Closed-form bounds for a 15-site piece of the square lattice in the Hubbard model

The sites, with one orbital each, lie on a square grid:

 1   2   3   4   5
 6   7   8   9  10
    11  12  13  14
    15

The 21 nearest-neighbour bonds are 1–2–3–4–5, 6–7–8–9–10, 11–12–13–14, 1–6, 2–7, 3–8, 4–9, 5–10, 7–11, 8–12, 9–13, 10–14 and 11–15. The Hamiltonian is H = −t Σ hᵢⱼ + U Σ nᵢ↑nᵢ↓, where hᵢⱼ = Σσ (c†ᵢσ cⱼσ + h.c.) hops along a bond. Here t = 1 and U = 8, so energies are in units of t.

We bracket E₀, the lowest energy of this finite lattice model with 15 electrons, from the bond graph and its spectrum. Working figures are rounded, while bounds come from interval arithmetic.

Bounds are rounded outwards (lower ones down, upper ones up), and working figures to the nearest. Gaps and percentages come from the printed bounds, and a percentage after “at least” is rounded down.

The graph is bipartite, with the eight sites 1, 3, 5, 7, 9, 12, 14 and 15 on one sublattice and seven on the other, so by Lieb's theorem the ground state has spin 1/2. Its adjacency matrix A has one zero eigenvalue, and the others are ±x, where y = x² solves y⁷ − 21y⁶ + 153y⁵ − 489y⁴ + 710y³ − 432y² + 82y − 4 = 0. So x = 3.1101, 2.3028, 1.7559, 1.2896, 1, 0.4508 and 0.2736. Dropping the repulsion gives E₀ ≥ −2Σx ≥ −20.366.

At half filling the repulsion equals 4Σ(nᵢ − 1)². Give each site all of its repulsion and half of each hop. Its d neighbours act as one orbital with hopping √d/2, so that star's lowest energy is 2 − √(4 + d). With one of degree 1, four of degree 2, seven of degree 3 and three of degree 4, E₀ ≥ −0.2361 − 4×0.4495 − 7×0.6458 − 3×0.8285 = −9.0402.

Langer and Mattis's bound splits H − 30 by spin, into two copies of Tσ + 2Σsᵢ(nᵢσ − ½), where Tσ is one spin's hopping and sᵢ = 2nᵢ,−σ − 1 = ±1 is conserved. With s the diagonal matrix of those signs, each is at least −½tr√(A² + 4 − 2(As + sA)). Changing sign on one sublattice reverses only the last term, so by concavity it can be dropped:
E₀ ≥ 30 − tr√(A² + 4) ≈ 30 − 2(3.6977 + 3.0501 + 2.6614 + 2.3797 + 2.2361 + 2.0502 + 2.0186) − 2 = −8.1876, and the certified bound is E₀ ≥ −8.188.

Counting closed walks avoids the eigenvalues. From tr A² = 42, Jensen's inequality gives E₀ ≥ 30 − 15√(14/5 + 4) ≥ −9.116. The graph has 21 bonds, 43 two-bond paths, 90 three-bond paths, 19 three-armed stars, seven 4-cycles, 35 tailed 4-cycles and eight 6-cycles, so tr A⁴ = 2×21 + 4×43 + 8×7 = 270 and tr A⁶ = 2×21 + 12×43 + 6×90 + 12×19 + 48×7 + 12×35 + 12×8 = 2178. The Gauss rule with these moments of y = x² has nodes at the roots of 127y² − 1185y + 1032, 0.972 and 8.359, with weights 11.288 and 3.712. It can only overestimate √(y + 4), whose fourth derivative is negative, so E₀ ≥ −8.220, which recovers 97% of the 0.928 that Jensen lost.

For upper bounds, let the two spins fill the negative levels of −A with opposite staggered potentials ±Δ. At Δ = 3.7, with ω = √(x² + Δ²), each eigenvalue ±x contributes −x²/ω to the hopping energy and Δ/ω to the total staggered moment.

x | eigenvalues | ω | x²/ω | Δ/ω
3.1101 | 2 | 4.8335 | 2.0012 | 0.7655
2.3028 | 2 | 4.3581 | 1.2168 | 0.8490
1.7559 | 2 | 4.0955 | 0.7528 | 0.9034
1.2896 | 2 | 3.9183 | 0.4244 | 0.9443
1.0000 | 2 | 3.8328 | 0.2609 | 0.9654
0.4508 | 2 | 3.7274 | 0.0545 | 0.9926
0.2736 | 2 | 3.7101 | 0.0202 | 0.9973
0.0000 | 1 | 3.7000 | 0.0000 | 1.0000

The hopping energy is −9.4616, and the moment per site is m = 0.92233. Each site's double occupancy is (1 − mᵢ²)/4, and uneven moments only lower the total, so this spin-density wave's repulsion is at most 30(1 − m²) ≈ 4.4792, and E₀ ≤ −4.982. A self-consistent unrestricted determinant reaches −4.995, with |n↑ − n↓| = 0.97 (15), 0.94 (1, 5, 6, 14), 0.92 (2, 3, 4, 10, 12, 13), 0.91 (11) and 0.89 (7, 8, 9) on the sites in brackets.

A product of singlets puts the two-electron ground state on 2–3, 4–5, 6–7, 8–12, 9–13, 10–14 and 11–15 (4 − √20 = −0.4721 each), and leaves one electron on site 1. The other 14 bonds average to zero, so E₀ ≤ −3.304.

With the unrestricted determinant, −8.188 ≤ E₀ ≤ −4.995, a gap of 64% of that state's binding energy from separate sites. A matrix-product state of bond dimension 200 reaches −6.023, so at least 32% of that gap is on the upper side. The ground state is also a trial state at any other U′, with energy E₀ + (U′ − 8)D, where D = Σ⟨nᵢ↑nᵢ↓⟩. Langer and Mattis's bound is −12.639 at U′ = 3.5 and −3.879 at U′ = 20.5, so (−3.879 + 6.023)/12.5 ≤ D ≤ (−6.023 + 12.639)/4.5. The mean double occupancy D/15 therefore lies between 0.011 and 0.099.